Quantum Max Cut on a graph with 8 vertices and 15 edges

On 8 qubits, hᵢⱼ = (1 − SWAPᵢⱼ)/2 projects on a singlet. Bound the top eigenvalue λ of Σ hᵢⱼ over the 15 edges 1–2, 1–4, 1–8, 2–3, 2–6, 3–4, 3–5, 3–7, 4–5, 4–7, 5–6, 5–8, 6–7, 6–8, 7–8.

Bounds are rounded outwards (lower ones down, upper ones up). Percentages come from the printed bounds, and the share of λ that the matching achieves is rounded down.

Any state's score bounds λ from below. A maximum cut, {1,2,5,7} | {3,4,6,8}, misses 1–2, 3–4, 6–8, and scores 12/2 as a product state. Singlets on the matching 1–8, 2–6, 3–7, 4–5 leave 1/4 on the other edges, and score 4 + 11/4 = 6.75.

From above, a star of d edges has Σh ≤ (d+1)/2, so the positive parts of 2⟨h⟩ − 1 form a fractional matching. Its dual, yᵢ + yⱼ ≥ 1 with y = 1/2 on every vertex, gives λ ≤ (15 + 4)/2 = 9.5.

Squares of Hermitian operators are nonnegative, and expand by h² = h and {hᵢⱼ, hᵢₖ} = (hᵢⱼ + hᵢₖ − hⱼₖ)/2. Images are under the 8 symmetries generated by (5 7), (1 2)(3 4)(6 8) and (3 6)(4 8).
  (5 − h₁₂ − 3(h₁₄ + h₁₈))² = 25 − 6h₁₂ − 15(h₁₄ + h₁₈) − 1.5(h₂₄ + h₂₈) − 4.5h₄₈, weight 9, 2 images
  (7 − 2h₁₂ − 4(h₁₄ + h₁₈))² = 49 − 16h₁₂ − 28(h₁₄ + h₁₈) − 4(h₂₄ + h₂₈) − 8h₄₈, weight 6, 2 images
  (7 − 3(h₃₅ + h₄₅ + h₅₆ + h₅₈))² = 49 − 19.5(h₃₅ + h₄₅ + h₅₆ + h₅₈) − 4.5(h₃₄ + h₃₆ + h₃₈ + h₄₆ + h₄₈ + h₆₈), weight 10, 2 images
  (3 − 2(h₃₄ + h₃₅ + h₄₅))² = 9 − 6(h₃₄ + h₃₅ + h₄₅), weight 18, 4 images
The weighted sum is ≥ 0, with constant 2×9×25 + 2×6×49 + 2×10×49 + 4×18×9 = 2666. Dropping non-edges, each coefficient of −h should reach 303:
  1–2: 2×9×6 + 2×6×16 = 300, short by 3
  1–4, 1–8, 2–3, 2–6: 9×15 + 6×28 = 303
  3–4, 6–8: 2×10×4.5 + 2×18×6 = 306
  8 edges like 3–5: 10×19.5 + 18×6 = 303
Since h ≤ 1, λ ≤ (2666 + 3)/303 < 8.8086.

Diagonalization certifies 8.26869 ≤ λ ≤ 8.26870. Measured from the lower end, the stars are 15% off and these squares 6.5%. At level k of a hierarchy, a semidefinite program finds the best sum of squares of degree-k polynomials in Paulis or swaps:
  Pauli level 1 (9 moments): λ ≤ 11.2974, 37% off
  swap level 1 (54 moments): λ ≤ 8.2873, 0.23% off
  Pauli level 2 (54 moments, 0.1 s): λ ≤ 8.2706, 0.023% off
  swap level 1 plus products of two edges (130 moments, 0.3 s): λ ≤ 8.26870, <0.001% off

Uncertified ⟨h⟩ at swap level 1 (in brackets, the top eigenstate), for one edge of each symmetry class: 0.44 (0.41) on 1–2, 0.72 (0.72) on 1–4, 0.25 (0.22) on 3–4, 0.56 (0.57) on 3–5.

Total spin 4 scores 0. For each lower total spin S, the top eigenvalue, and its bound from swap level 1 with ⟨hS²⟩ = S(S+1)⟨h⟩ imposed:
  S = 3, irrep [7,1], dimension 8 − 1 = 7: x/2 ≈ 3.281, where x² − 9x + 16 = 0; bound 3.281
  S = 2, irrep [6,2], dimension 28 − 8 = 20: 5.695; bound 5.789
  S = 1, irrep [5,3], dimension 56 − 28 = 28: 7.333; bound 7.489
  S = 0, irrep [4,4], dimension 70 − 56 = 14: x/2 ≈ 8.269, where x⁴ − 45x³ + 728x² − 4988x + 12120 = 0; bound 8.273
Only S = 0 has a bound reaching λ.

By the printed squares alone, the matching achieves 6.75/8.8086 ≥ 76.6% of λ.